Cutting planes from counting electrons and coupling spins: 5 electrons in 5 orbitals of Cr(O)H with its Cr–H bond stretched to 3.70 Å

Cr(O)H, linear at the metal, with its Cr–H bond stretched from 1.65 to 3.70 Å. It lies along z. Bond lengths in Å: Cr–O 1.61. We keep 5 electrons in 5 localized ROHF/def2-SVP orbitals of the doublet, and freeze the other 28. Filled in the mean field: 1 = πx(Cr–O), 2 = σ(Cr–H). Half filled: 3 = dx²−y²(Cr). Empty: 4 = σ*(Cr–H), 5 = πx*(Cr–O).

H = Σ h_pq E_pq + ½ Σ (pq|rs)(E_pq E_rs − δ_qr E_ps), where E_pq = a_p†a_q + b_p†b_q, and a and b annihilate up and down electrons. Our bounds are for this finite model, defined by these rounded integrals, with h_pq = h_qp, (pq|rs) = (qp|rs) = (rs|pq) and all others zero. All energies are in millihartree.
h11 = −1795, h22 = −1089, h33 = −1703, h44 = −1175, h55 = −1701, h15 = −53, h23 = −1, h24 = −65, h34 = −3
(11|11) = 639, (11|22) = 135, (11|33) = 351, (11|44) = 223, (11|55) = 423, (22|22) = 356, (22|33) = 194, (22|44) = 252, (22|55) = 188, (33|33) = 807, (33|44) = 297, (33|55) = 669, (44|44) = 251, (44|55) = 283, (55|55) = 667
(12|12) = 1, (13|13) = 4, (14|14) = 5, (15|15) = 103, (23|23) = 1, (24|24) = 93, (25|25) = 2, (34|34) = 7, (35|35) = 26, (45|45) = 5
(11|15) = −116, (11|23) = 1, (11|24) = 45, (11|34) = 2, (22|15) = 21, (22|24) = −101, (33|15) = 130, (33|24) = 77, (44|15) = 26, (44|24) = −17, (55|15) = 91, (55|23) = 1, (55|24) = 71, (55|34) = 4
(12|13) = 1, (12|14) = 1, (12|45) = 1, (13|14) = 1, (13|35) = 9, (14|25) = 1, (14|35) = 1, (14|45) = 1, (15|24) = 11, (15|34) = 2, (23|34) = 3, (25|35) = 1, (25|45) = 3, (35|45) = 1

How far can a lower bound on the energy E of the lowest doublet be raised by linear inequalities that can be derived by hand, with no new matrix conditions? The variational 2-RDM (two-electron reduced density matrix) lower bound, or bootstrap, is a semidefinite program. Its unknowns are the one- and two-body moments (expectation values), and it minimizes ⟨H⟩ under conditions that the true state meets. The moments that it finds, the minimizer, need not be those of any state. They can be taken real, and averaged over spin rotations and the changes of orbitals' signs that leave H unchanged. For an open shell, averaging over rotations makes the program smaller but the bound weaker. We start with the sum rules ⟨N⟩ = 5, ⟨E_pq N⟩ = 5⟨E_pq⟩ and ⟨S²⟩ = ¾, and with ⟨O†O⟩ ≥ 0 for every O that removes two electrons (the P condition), adds two (Q) or moves one (G). At each step we try several further conditions, and keep the cheapest that gains at least three quarters as much as the best.

For orbital 1, say, n1 = E11, m1 = 2 − n1, q1 = n1 − 1, S1 is its spin, and z1, s1 and d1 project on zero, single and double occupation. A configuration lists the number of electrons in each orbital. The upper bound comes from a truncated configuration-interaction (CI) trial state, here CI in the configurations 22100, 20120, 21110, 02102, 12101, 00122, 10121 and 11111, at −4903.245. Its main configurations, with their weights rounded down, are 22100 80.8%, 20120 11.8%, 21110 4.9%, 02102 1.1%, 12101 0.85%, 00122 0.14%. We build several such states with the help of full CI, which is affordable here, and pick one with a small error. Full CI also guides the search, by showing how much is left to gain. Numbers are computed in floating point unless they are called proved. Proved bounds are rounded outwards. Unproved energies and gains can be off by 1 in their last digit, as we round them so that they add up. Working uses the printed numbers, an expectation value given without working uses the unrounded moments, and a 0 may be a small number rounded.

Step 1. P, Q and G give −4910.518, which leaves a gap of 7.273. We show a few of the moments, rounded, in units of 10⁻⁴. We mostly pick ones that differ a lot from the trial state's, or that a test below depends on.
moment | meaning | trial state | minimizer
d5 | πx*(Cr–O) doubly occupied | 132 | 238
z1 | πx(Cr–O) empty | 132 | 243
m2n4 | holes in σ(Cr–H) times electrons in σ*(Cr–H) | 5348 | 5874
n4n5 | electrons in σ*(Cr–H) times electrons in πx*(Cr–O) | 83 | 930
q3n5 | excess electrons in dx²−y²(Cr) times electrons in πx*(Cr–O) | 0 | −480
S2·S3 | spin correlation of σ(Cr–H) and dx²−y²(Cr) | −269 | −586
E51² | a pair from πx(Cr–O) to πx*(Cr–O) | −2216 | −3021
Against the trial state, the minimizer changes the terms of H that move no electrons by +8.55. Among the others, it saves most on moving a pair from πx(Cr–O) to πx*(Cr–O) (−8.28), then an electron from πx(Cr–O) to πx*(Cr–O) (−4.11).

To find the numbered tests, we scan thousands of simple inequalities at the minimizer, and pick a few that it breaks, favouring short ones with a large estimated gain. For contrast, we sometimes add one that it meets.

(1) X = 2 q3 + n5 takes integer values, so X² ≥ X.
⟨X⟩ = ⟨2 q3 + n5⟩ = 2(−166) + 797 = 465
⟨X²⟩ = ⟨4 + n5 − 4 s3 + 2 d5 + 4 q3n5⟩ = 40000 + 797 − 4(9807) + 2(238) + 4(−480) = 125
⟨½X(X − 1)⟩ = ½(125) − ½(465) = −170, which is impossible. The trial state gives 132. Mixing in 170/302 ≈ 56% of the trial state would repair it, so alone it can close at most that much of the gap.

(2) W = 3 S1·S3 + 2 S1·S5 vanishes unless πx(Cr–O) has an unpaired electron. If only orbital 3 has one too, W ≥ −9/4, and if only 5 has, W ≥ −3/2. If both have, W is 5/4 in the quartet and −5/4 ± ½√7 in the doublets. So, rounding down, W ≥ −(21/8) s1.
⟨(21/8) s1 + 3 S1·S3 + 2 S1·S5⟩ = (21/8)(158) + 3(−144) + 2(−80) ≈ −177, which is impossible. The trial state gives 18.9.

(3) An odd number of electrons in πx(Cr–O) and dx²−y²(Cr) leaves a net spin. With Y = m1 + 2 m2 + q3 − 2 n4 and T = S1 + S3, Y + 2Tz is odd, so its square is at least 1, and averaging over rotations gives 3Y² + 4T² ≥ 3.
⟨Y²⟩ = ⟨1 + m1 + 4 m2 + 4 n4 + 2 z1 + 8 z2 − s3 + 8 d4 + 4 m1m2 + 2 m1q3 − 4 m1n4 + 4 m2q3 − 8 m2n4 − 4 q3n4⟩ = 10000 + 644 + 4(3254) + 4(3267) + 2(243) + 8(1256) − 9807 + 8(1437) + 4(457) + 2(−442) − 4(848) + 4(−193) − 8(5874) − 4(−348) = 131
⟨T²⟩ = ⟨¾ s1 + ¾ s3 + 2 S1·S3⟩ = ¾(158) + ¾(9807) + 2(−144) ≈ 7186
⟨3Y² + 4T² − 3⟩ = 3(131) + 4(7186) − 30000 = −863, which is impossible. The trial state gives 1750. So alone it can close at most 863/2613 ≈ 33% of the gap.

A condition's cost is its number of Lagrange multipliers: one for an equation or inequality, and r(r + 1)/2 for each spin block with r rows, which makes 1000 for P, Q and G. Its gain is the rise in the bound when we add it and solve again.
condition | cost | gain
(1) alone | 1 | 0.437
(2) alone | 1 | 0.312
(3) alone | 1 | 0.273
(1), (2) and (3) | 3 | 0.742
(1) for every choice of orbitals | 20 | 0.437
(2) for every choice of orbitals | 60 | 0.324
(3) for every choice of orbitals | 60 | 0.280
We keep (1), (2) and (3), and the gap falls to 6.531.

Step 2.
moment | meaning | trial state | minimizer
m1n5 | holes in πx(Cr–O) times electrons in πx*(Cr–O) | 630 | 1120
m1q3 | holes in πx(Cr–O) times excess electrons in dx²−y²(Cr) | 0 | −463
m2n4 | holes in σ(Cr–H) times electrons in σ*(Cr–H) | 5348 | 5935
S2·S3 | spin correlation of σ(Cr–H) and dx²−y²(Cr) | −269 | −632
E51² | a pair from πx(Cr–O) to πx*(Cr–O) | −2216 | −2905

(4) X = n5 − m1, the electrons in πx(Cr–O) and πx*(Cr–O) less 2, takes integer values, so X² ≥ X.
⟨X⟩ = ⟨n5 − m1⟩ = 874 − 610 = 264
⟨X²⟩ = ⟨m1 + n5 + 2 z1 + 2 d5 − 2 m1n5⟩ = 610 + 874 + 2(227) + 2(222) − 2(1120) = 142
⟨½X(X − 1)⟩ = ½(142) − ½(264) = −61, which is impossible. The trial state gives 0.

(5) Let F be the part of H on πx(Cr–O), dx²−y²(Cr) and πx*(Cr–O), with the mean field of electrons outside (2 in orbital 2), which makes h11 = −1526, h33 = −1316, h55 = −1327, h13 = 0, h15 = −11 and h35 = 0.
Diagonalizing it for each number of electrons and spin that can occur there, and rounding down to eighths, shows that F is at least: (0, 0) 0, (1, ½) −1526.625, (2, 0) −2592.5, (2, 1) −2533, (3, ½) −3044.875, (3, 3/2) −2859, (4, 0) −2931.375, (4, 1) −2987.875, (5, ½) −2220, (6, 0) −719.
With X = n1 + n3 + n5 − 3 and T = S1 + S3 + S5, it follows that F ≥ L = −3024.875 − 169 X + 262 X² − 28 T². This is a subsystem constraint.
As plain numbers, the minimizer has ⟨F⟩ = −3046.4, ⟨X⟩ = −0.0052, ⟨X²⟩ = 0.0197 and ⟨T²⟩ = 0.7489, so ⟨F − L⟩ = −3046.4 + 3024.875 + 169(−0.0052) − 262(0.0197) + 28(0.7489) ≈ −6.6, which is impossible. The trial state gives 1.98. So alone it can close at most 6.6/8.58 ≈ 77% of the gap.

(6) An odd number of electrons in σ(Cr–H), dx²−y²(Cr) and σ*(Cr–H) leaves a net spin. With Y = m2 − q3 − n4 and T = S2 + S3 − S4, Y + 2Tz is odd, so 3Y² + 4T² ≥ 3.
⟨Y²⟩ = ⟨1 + m2 + n4 + 2 z2 − s3 + 2 d4 − 2 m2q3 − 2 m2n4 + 2 q3n4⟩ = 10000 + 3295 + 3348 + 2(1247) − 9668 + 2(1465) − 2(−323) − 2(5935) + 2(−517) = 141
⟨T²⟩ = ⟨¾ s2 + ¾ s3 + ¾ s4 + 2 S2·S3 − 2 S2·S4 − 2 S3·S4⟩ = ¾(802) + ¾(9668) + ¾(417) + 2(−632) − 2(−205) − 2(171) ≈ 6969
⟨3Y² + 4T² − 3⟩ = 3(141) + 4(6969) − 30000 = −1701, which is impossible. The trial state gives 1644. So alone it can close at most 1701/3345 ≈ 51% of the gap.

A triangle inequality says that the probabilities of an occupation pattern on three spin orbitals and of its opposite have a nonnegative sum.
condition | cost | gain
(4) alone | 1 | 0.278
(5) alone | 1 | 1.910
(6) alone | 1 | 0.110
(4), (5) and (6) | 3 | 2.208
(4) for every choice of orbitals | 10 | 0.278
(6) for every choice of orbitals | 30 | 0.110
all triangle inequalities | 240 | 0.296
We keep (5) alone, and the gap falls to 4.621.

Step 3.
moment | meaning | trial state | minimizer
d4 | σ*(Cr–H) doubly occupied | 1213 | 1404
S2·S3 | spin correlation of σ(Cr–H) and dx²−y²(Cr) | −269 | −665
S3·S4 | spin correlation of dx²−y²(Cr) and σ*(Cr–H) | 122 | 391
S4·S5 | spin correlation of σ*(Cr–H) and πx*(Cr–O) | −3 | 19
E51² | a pair from πx(Cr–O) to πx*(Cr–O) | −2216 | −2624

(7) The spin of dx²−y²(Cr) can couple to σ*(Cr–H) only while that holds one electron, and S3·S4 is −¾ in a singlet and ¼ in a triplet. So S3·S4 ≤ ¼ s4.
⟨¼ s4 − S3·S4⟩ = ¼(402) − 391 = −290.5, which is impossible. The trial state gives 2.2.

(8) While σ*(Cr–H) holds one electron, the other orbitals have spin 0 or 1, to make ½ in all. Then S4·S = ½(S² + S4² − (S − S4)²) is ¾ or −¼. So S4·S ≤ ¾ s4.
⟨S4·S⟩ = ⟨¾ s4 + S1·S4 + S2·S4 + S3·S4 + S4·S5⟩ = ¾(402) + (−6) + (−254) + 391 + 19 = 451.5
⟨¾ s4 − S4·S⟩ = ¾(402) − 451.5 = −150, which is impossible. The trial state gives 103. So alone it can close at most 150/253 ≈ 59% of the gap.

(9) The spin of σ(Cr–H) can't pair fully with dx²−y²(Cr) and σ*(Cr–H) at once. They have spin j ≤ 1, and its product with a spin ½ is at least −(j + 1)/2. So S2·(S3 + S4) ≥ −s2.
⟨s2 + S2·S3 + S2·S4⟩ = 710 + (−665) + (−254) = −209, which is impossible. The trial state gives 5.3.

condition | cost | gain
(7) alone | 1 | 0.254
(8) alone | 1 | 0.105
(9) alone | 1 | 0.043
(4) alone | 1 | 0.094
(8) for every choice of orbitals | 5 | 0.120
(7) for every choice of orbitals | 20 | 0.313
(9) for every choice of orbitals | 30 | 0.050
all triangle inequalities | 240 | 0.750
The last addition has raised the gain of all triangle inequalities from 0.296 to 0.750. We keep all triangle inequalities, and the gap falls to 3.871.

Step 4.
moment | meaning | trial state | minimizer
n4n5 | electrons in σ*(Cr–H) times electrons in πx*(Cr–O) | 83 | 750
q3n5 | excess electrons in dx²−y²(Cr) times electrons in πx*(Cr–O) | 0 | −247
S1·S2 | spin correlation of πx(Cr–O) and σ(Cr–H) | −3 | −90
S2·S3 | spin correlation of σ(Cr–H) and dx²−y²(Cr) | −269 | −473
E42 | an electron from σ(Cr–H) to σ*(Cr–H) | 1448 | 1557
Against the trial state, the minimizer changes the terms of H that move no electrons by +5.92. Among the others, it saves most on moving an electron from σ(Cr–H) to σ*(Cr–H) (−4.31), then a pair from πx(Cr–O) to πx*(Cr–O) (−2.88), then two electrons from πx(Cr–O) and σ(Cr–H) to σ*(Cr–H) and πx*(Cr–O) (−1.71).

(10) Let F be the part of H on πx(Cr–O), dx²−y²(Cr) and πx*(Cr–O), with the mean field of electrons outside (2 in orbital 2), which makes h11 = −1526, h33 = −1316, h55 = −1327, h13 = 0, h15 = −11 and h35 = 0.
Diagonalizing it for each number of electrons and spin that can occur there shows that F is at least: (0, 0) 0, (1, ½) −1526.625, (2, 0) −2592.5, (2, 1) −2533, (3, ½) −3044.875, (3, 3/2) −2859, (4, 0) −2931.375, (4, 1) −2987.875, (5, ½) −2220, (6, 0) −719.
With X = n1 + n3 + n5 − 3 and T = S1 + S3 + S5, it follows that F ≥ L = −3091.875 − 227 X + 207 X² + 62 T².
As plain numbers, the minimizer has ⟨F⟩ = −3045.29, ⟨X⟩ = −0.0016, ⟨X²⟩ = 0.0022 and ⟨T²⟩ = 0.7588, so ⟨F − L⟩ = −3045.29 + 3091.875 + 227(−0.0016) − 207(0.0022) − 62(0.7588) ≈ −1.28, which is impossible. The trial state gives 1.45. So alone it can close at most 1.28/2.73 ≈ 47% of the gap.

(11) While σ(Cr–H) holds one electron, the other orbitals have spin 0 or 1, to make ½ in all. Then S2·S = ½(S² + S2² − (S − S2)²) is ¾ or −¼. So S2·S ≥ −¼ s2.
⟨S2·S⟩ = ⟨¾ s2 + S1·S2 + S2·S3 + S2·S4 + S2·S5⟩ = ¾(728) + (−90) + (−473) + (−271) + (−4) = −292
⟨¼ s2 + S2·S⟩ = ¼(728) + (−292) = −110, which is impossible. The trial state gives 2.6.

(12) Let T = S1 + S2, the spin of πx(Cr–O) and σ(Cr–H), and R = S − T. They must couple to spin ½, so T·S = ½(S² + T² − R²) is 0 if T² = 0, and otherwise has these ranges: T² = ¾, −¼ to ¾; T² = 2, −½ to 1. So T² + 3 T·S ≥ 0.
⟨T²⟩ = ⟨¾ s1 + ¾ s2 + 2 S1·S2⟩ = ¾(120) + ¾(728) + 2(−90) = 456
⟨T·R⟩ = ⟨S1·S3 + S1·S4 + S1·S5 + S2·S3 + S2·S4 + S2·S5⟩ = −35 + 14 + (−49) + (−473) + (−271) + (−4) = −818
With T·S = T² + T·R, ⟨T² + 3 T·S⟩ = ⟨4 T² + 3 T·R⟩ = 4(456) + 3(−818) = −630, which is impossible. The trial state gives 10.6.

(13) Let T = S1 + S2 + S3, the spin of πx(Cr–O), σ(Cr–H) and dx²−y²(Cr), and X = s3 − s1 − s2. If just 3 is singly occupied, X = 1 and a spin is left over, so T² ≥ ¾. Otherwise X ≤ 0. So T² ≥ ¾X.
⟨T² − ¾X⟩ = ⟨(3/2) s1 + (3/2) s2 + 2 S1·S2 + 2 S1·S3 + 2 S2·S3⟩ = (3/2)(120) + (3/2)(728) + 2(−90) + 2(−35) + 2(−473) = 76, so it holds. The trial state gives 242.

condition | cost | gain
(10) alone | 1 | 0.183
(11) alone | 1 | 0.105
(12) alone | 1 | 0.123
(7) alone | 1 | 0.120
(11) for every choice of orbitals | 5 | 0.139
(12) for every choice of orbitals | 10 | 0.123
(7) for every choice of orbitals | 20 | 0.160
(13) for every choice of orbitals | 30 | 0.000
We keep (10) alone, and the gap falls to 3.688.

Step 5.
moment | meaning | trial state | minimizer
m2n4 | holes in σ(Cr–H) times electrons in σ*(Cr–H) | 5348 | 5860
n4n5 | electrons in σ*(Cr–H) times electrons in πx*(Cr–O) | 83 | 722
S1·S2 | spin correlation of πx(Cr–O) and σ(Cr–H) | −3 | −89
S3·S4 | spin correlation of dx²−y²(Cr) and σ*(Cr–H) | 122 | 356
E42 | an electron from σ(Cr–H) to σ*(Cr–H) | 1448 | 1548

(14) An odd number of electrons in σ(Cr–H), dx²−y²(Cr) and σ*(Cr–H) leaves a net spin. With Y = m2 − q3 − n4 and T = 2 S1 + S2 + S3 − S4, Y + 2Tz is odd, so 3Y² + 4T² ≥ 3.
⟨Y²⟩ = ⟨1 + m2 + n4 + 2 z2 − s3 + 2 d4 − 2 m2q3 − 2 m2n4 + 2 q3n4⟩ = 10000 + 3279 + 3275 + 2(1292) − 9854 + 2(1310) − 2(−145) − 2(5860) + 2(−194) = 86
⟨T²⟩ = ⟨3 s1 + ¾ s2 + ¾ s3 + ¾ s4 + 4 S1·S2 + 4 S1·S3 − 4 S1·S4 + 2 S2·S3 − 2 S2·S4 − 2 S3·S4⟩ = 3(118) + ¾(694) + ¾(9854) + ¾(655) + 4(−89) + 4(−76) − 4(26) + 2(−416) − 2(−288) − 2(356) ≈ 7024
⟨3Y² + 4T² − 3⟩ = 3(86) + 4(7024) − 30000 = −1646, which is impossible. The trial state gives 1894. So alone it can close at most 1646/3540 ≈ 46% of the gap.

(15) While πx(Cr–O) holds one electron, the other orbitals have spin 0 or 1, to make ½ in all. Then S1·S = ½(S² + S1² − (S − S1)²) is ¾ or −¼. So S1·S ≥ −¼ s1.
⟨S1·S⟩ = ⟨¾ s1 + S1·S2 + S1·S3 + S1·S4 + S1·S5⟩ = ¾(118) + (−89) + (−76) + 26 + (−41) = −91.5
⟨¼ s1 + S1·S⟩ = ¼(118) + (−91.5) = −62, which is impossible. The trial state gives 3.3.

(16) The spin of πx(Cr–O) can't pair fully with σ(Cr–H), dx²−y²(Cr) and πx*(Cr–O) at once. They have spin j ≤ 3/2. So S1·(S2 + S3 + S5) ≥ −(5/4) s1.
⟨(5/4) s1 + S1·S2 + S1·S3 + S1·S5⟩ = (5/4)(118) + (−89) + (−76) + (−41) = −58.5, which is impossible. The trial state gives 27.2. So alone it can close at most 58.5/85.7 ≈ 68% of the gap.

condition | cost | gain
(14) alone | 1 | 0.042
(15) alone | 1 | 0.019
(16) alone | 1 | 0.045
(14), (15) and (16) | 3 | 0.082
(15) for every choice of orbitals | 5 | 0.124
(11) for every choice of orbitals | 5 | 0.124
(16) for every choice of orbitals | 20 | 0.045
(7) for every choice of orbitals | 20 | 0.195
(14) for every choice of orbitals | 60 | 0.042
We keep (7) for every choice of orbitals, and the gap falls to 3.493.

Erdahl's T1 condition is ⟨O†O + OO†⟩ ≥ 0 for any sum O of products of three annihilators. The three-body terms cancel. T2 is like T1, but for products of a creator followed by two annihilators. T2′ extends T2 by letting each of its two squares add its own single annihilators, on any of the same orbitals, to O.
These five additions cost 265, and close 52% of the gap. Leaving out each addition in turn would lose 0.002, 0.055, 0.513, 0.218 and 0.195. For comparison, P, Q and G would leave 4.497 with all of T1 at a cost of 875, or 0.604 with all of T2′ at a cost of 10455. On top of all of T2′, our inequalities would add next to nothing.

For the member of the multiplet with Sz = S, which S₊ annihilates, instead of the average over rotations, P, Q and G alone would cost 2795 and leave an energy gap of 4.776.

For the conditions that we kept, the Lagrange multipliers write H as a constant plus terms with nonnegative expectation values (a sum-of-squares certificate, too long to print). Rounding them and the trial state, checking in exact arithmetic and rounding the result outwards proves −4906.738 ≤ E ≤ −4903.244.
Evaluating the certificate in the trial state shows where the remaining gap is, rounded so as to add up: 0.279 in P, 0.313 in Q, 1.852 in G, 0.006 in (1), (2) and (3), 0.297 in (5), 0.009 in all triangle inequalities, 0.709 in (10) and 0.028 in (7) for every choice of orbitals. Full CI gives −4903.765, so 0.520 of the gap is the trial state's own error.